Certifying the spin gap of a C₁₂H₁₂ dianion with one square in the Hubbard model

The neutral parent is C₁₂H₁₂, with the SMILES [CH2]C(=C)C=CC1=CC(C([CH2])=C)=C1. Its 12 carbons, numbered in that order, have one π orbital each, and the 12 bonds are 1–2–3, 4–5–…–10, 2–4, 6–12, 8–12 and 9–11. The Hamiltonian is H = −t Σ hᵢⱼ + U Σ nᵢ↑nᵢ↓, where hᵢⱼ = Σσ (c†ᵢσ cⱼσ + h.c.) hops along a bond. Here t = 1 and U = 2, so energies are in units of t.

For 14 π electrons in this finite lattice model, E(S) is the lowest energy with total spin S. Which spin lies lowest, and by how much?

Bounds are rounded outwards (lower ones down, upper ones up). Gaps and ratios come from the rounded numbers.

The Hückel levels are ±2.338, ±1.873, ±1.517, ±0.852 and 0 (four times), so 14 free electrons leave an open shell, with six in the four orbitals at 0. The table has the first four of the six possible spins.

S | multiplets | free electrons | E(S) ≤ (Lanczos vector)
0 | 169,884 | −13.16 | −6.0850
1 | 283,140 | −13.16 | −6.0748
2 | 141,570 | −12.31 | −5.6885
3 | 30,030 | −10.79 | −4.6866

The trial states suggest Δ = E(1) − E(0) ≈ 0.0102, but a positive lower bound on Δ needs a lower bound on E(1) above −6.0850. We minimize ⟨H⟩ over moments for which ⟨A†B⟩ is a positive semidefinite matrix, and verify the dual solution in interval arithmetic. The sector enters as ⟨A†Z⟩ = 0 for Z = Σnᵢ − 14 and the total Sᶻ − S and S⁺, which annihilate a multiplet's top state. Moments are averaged over the eight permutations of the atoms that preserve H. Rung 0 draws A and B from 1, cᵢσ, nᵢ, nᵢ↑nᵢ↓, cᵢ↑cᵢ↓ and the spins Sᵢ, and each later rung adds a family, all together with adjoints, spin-rotated images and i ↔ j.

rung | added | moments | seconds | E(0) ≥ | E(1) ≥ | Δ ≥ | Δ ≤
0 | – | 288 and 525 | 0.8 | −9.1589 | −9.1589 | −3.0739 | 3.0841
1 | nᵢ↓cᵢ↑ on the 12 atoms | 402 and 753 | 1 | −6.9849 | −6.7550 | −0.6700 | 0.9101
2 | Sᶻᵢcⱼ↑ + S⁻ᵢcⱼ↓ on the 12 bonds | 763 and 1500 | 4.7 | −6.5469 | −6.4437 | −0.3587 | 0.4721
3 | Sᶻᵢcₖ↑ + S⁻ᵢcₖ↓ on the 14 pairs i, k two bonds apart | 1375 and 2845 | 20 | −6.2922 | −6.2616 | −0.1766 | 0.2174
4 | c†ⱼ↓cᵢ↑cᵢ↓ on the 12 bonds | 2095 and 4336 | 52 | −6.2757 | −6.2465 | −0.1615 | 0.2009

No rung proves Δ > 0: the last leaves 0.1717 between the bounds on E(1), which is 17 times the expected gap. The differences of each rung's two lower bounds, 0.2299, 0.1032, 0.0306 and 0.0292 from rung 1 on, are only estimates. At rung 2, a rotation-invariant mixture with only ⟨S²⟩ ≥ 2 has 763 moments and gives E(1) ≥ −6.5469, a loss of 0.1032. Keeping Sᶻ = 1 but dropping the condition on S⁺ gives −6.4437, with no loss at these digits.

Some uncertified moments at rung 4, beside the symmetry-averaged trial states', are:

moment | S = 0, optimum | S = 0, trial | S = 1, optimum | S = 1, trial
⟨Sᶻ₁⟩ | 0.000 | 0.000 | 0.196 | 0.284
⟨Sᶻ₂⟩ | 0.000 | 0.000 | −0.023 | −0.051
⟨Sᶻ₄⟩ | 0.000 | 0.000 | 0.012 | 0.004
⟨Sᶻ₅⟩ | 0.000 | 0.000 | 0.008 | −0.013
⟨Sᶻ₆⟩ | 0.000 | 0.000 | −0.006 | −0.012
⟨Sᶻ₇⟩ | 0.000 | 0.000 | 0.117 | −0.003
⟨Sᶻ₈⟩ | 0.000 | 0.000 | −0.0004 | −0.007
⟨Sᶻ₉⟩ | 0.000 | 0.000 | −0.024 | −0.051
⟨h₁₂⟩ | 1.146 | 1.142 | 1.139 | 1.147
⟨h₂₄⟩ | 0.889 | 0.897 | 0.898 | 0.885
⟨h₄₅⟩ | 1.323 | 1.341 | 1.312 | 1.347
⟨h₅₆⟩ | 1.092 | 1.109 | 1.091 | 1.106
⟨h₆₇⟩ | 0.865 | 0.867 | 0.865 | 0.864
⟨h₇₈⟩ | 0.954 | 0.968 | 0.948 | 0.970
⟨h₈₉⟩ | 0.846 | 0.858 | 0.854 | 0.847
⟨h₉,₁₀⟩ | 1.157 | 1.151 | 1.149 | 1.156
electrons per orbital at −1.517 | 1.967 | 1.950 | 1.966 | 1.952
electrons per orbital at −0.852 | 1.950 | 1.939 | 1.950 | 1.933
electrons per orbital at 0.000 | 1.434 | 1.464 | 1.424 | 1.467
electrons per orbital at 0.852 | 0.187 | 0.140 | 0.227 | 0.125

For other values of U the first rungs give these lower bounds on Δ.

U | E(0) ≤ | E(1) ≤ | difference | rung 1 | rung 2
1 | −9.437 | −9.432 | 0.005 | −0.225 | −0.141
4 | −0.239 | −0.226 | 0.013 | −1.434 | −0.697
8 | 9.524 | 9.532 | 0.008 | −2.228 | −0.993
16 | 26.681 | 26.674 | −0.007 | −2.714 | −1.150